Enclosing the natural occupation numbers of H₂CAlH

H₂CAlH is planar (yz), with C–Al–H′ in that order along the twofold axis z. It has C–H = 1.10 Å, C–Al = 1.79 Å, Al–H′ = 1.57 Å and ∠HCAl = 123°. Ĥ is the Coulomb Hamiltonian of 8 electrons (14 more are frozen) in 9 orbitals: 6a₁² 2b₂² 7a₁² 2b₁² of Hartree–Fock (RHF) in cc-pVDZ, and the lowest 5 of the 6 virtual combinations closest to the STO-3G space. Its rounded integrals define a finite-basis problem, not the continuum one. Energies are in mEh, with totals counted from E(RHF) = −281.426 Eh. The Fock levels are 6a₁ −547, 2b₂ −524 (51% on C), 7a₁ −441 (43% on C), 2b₁ −263 (70% on C), 3b₂ 188 (96% on Al), 3b₁ 256 (69% on Al), 8a₁ 265 (53% on Al), 9a₁ 663 (45% on H) and 4b₂ 711. Percentages are uncertified weights of orbitals on sets of like atoms and, below, of vectors in excitations i → a of the RHF determinant (only the largest are listed).

ψ is the lowest of 1408 ¹A₁ states (in C₂v), and n₁ ≥ … ≥ n₉ are the eigenvalues of its spin-summed one-electron density matrix. Given sharp floors L under its energy and β under the next level, bound them from the energies E and occupations of trial states φ: the normalized Møller–Plesset wavefunctions through a given order. Bounds are rounded outwards. Widths are taken from the printed bounds; other table entries, intermediate steps and diagnostics use unrounded values.

As an exception, sums of occupations come from their rounded bounds. The margin (±) from Weyl's inequality is rounded up.

The second ¹A₁ level (76% 2b₁ → 3b₁), rounded down, is β = 252. A verified Cholesky factorization of Ĥ − β plus a rank-one term proves that only ψ lies below it (this step needs the whole matrix, and is not timed below). A converged Temple bound gives L ≈ −54.863. By Eckart, the angle between φ and ψ has sin²θ ≤ (E − L)/(β − L). Half of any orbital's occupation is a probability, sin²α, and no measurement separates two states by more than their angle, so α moves by at most θ. By min–max this holds for each n_k.

Order 2 lies 1.2845 above L, so θ ≤ arcsin √(1.2845/306.863) ≈ 0.06475. Its n₅ = 0.0354 has α = 0.1335, so ψ's lies between 2 sin²(0.1335 − θ) and 2 sin²(0.1335 + θ), in [0.009, 0.078]. Its n₄ = 1.9644 has α = 1.4369, so ψ's lies between 2 sin²(1.4369 − θ) and 2 sin²(1.4369 + θ), in [1.922, 1.991]. Weyl's inequality with the trace distance gives only n₅ = 0.0354 ± 0.130, which does not even prove it positive. The last column divides by the uncertified true n₅ = 0.0483.
φ | dimension | ms to find φ | E − L | θ ≤ | true θ (uncertified) | n₄ of φ | of ψ | n₅ of φ | of ψ | width/n₅
RHF | 1 | <0.1 | 54.9 | 0.437 | 0.23 | 2 | [1.642, 2] | 0 | [0, 0.358] | 7.4
order 1 | 73 | 2 | 7.03 | 0.152 | 0.092 | 1.9773 | [1.869, 2] | 0.0225 | [0, 0.131] | 2.7
order 2 | 737 | 4 | 1.28 | 0.0648 | 0.040 | 1.9644 | [1.922, 1.991] | 0.0354 | [0.009, 0.078] | 1.4
order 3 | 1357 | 6 | 0.284 | 0.0305 | 0.019 | 1.9570 | [1.937, 1.973] | 0.0430 | [0.027, 0.063] | 0.75
order 4 | 1408 | 8 | 0.0682 | 0.0150 | 0.0090 | 1.9542 | [1.944, 1.963] | 0.0459 | [0.037, 0.056] | 0.39
order 6 | 1408 | 13 | 0.00500 | 0.00404 | 0.0021 | 1.9523 | [1.9497, 1.9547] | 0.0479 | [0.0454, 0.0504] | 0.10
order 8 | 1408 | 17 | 0.000607 | 0.00141 | 0.00054 | 1.9519 | [1.9510, 1.9528] | 0.0482 | [0.0473, 0.0491] | 0.037

With order 8's θ ≤ 0.00141:
occupation | φ's natural orbital | in φ | α | in ψ
n₁ | 100% 2b₂ | 1.9826 | 1.4774 | [1.9820, 1.9832]
n₂ | 97% 6a₁ | 1.9822 | 1.4763 | [1.9816, 1.9828]
n₃ | 97% 7a₁ | 1.9781 | 1.4661 | [1.9775, 1.9788]
n₄ | 100% 2b₁ | 1.9519 | 1.4151 | [1.9510, 1.9528]
n₅ | 100% 3b₁ | 0.0482 | 0.1559 | [0.0473, 0.0491]
n₆ | 99% 8a₁ | 0.0298 | 0.1223 | [0.0290, 0.0305]
n₇ | 90% 4b₂ | 0.0140 | 0.0838 | [0.01353, 0.01448]
n₈ | 99% 9a₁ | 0.0074 | 0.0607 | [0.00702, 0.00771]
n₉ | 90% 3b₂ | 0.0058 | 0.0538 | [0.00549, 0.00610]

The weak occupations, from n₅ on, add up to [0.1023, 0.1079], while 8 less the others gives [0.1024, 0.1079]. Between 0.02 and 1.98, a common rule for choosing active orbitals, lie n₃ to n₆, and provably no others. Lowering L by 0.1 would widen n₅ to [0.037, 0.060], by 1 to [0.019, 0.090] and by 10 to [0, 0.216].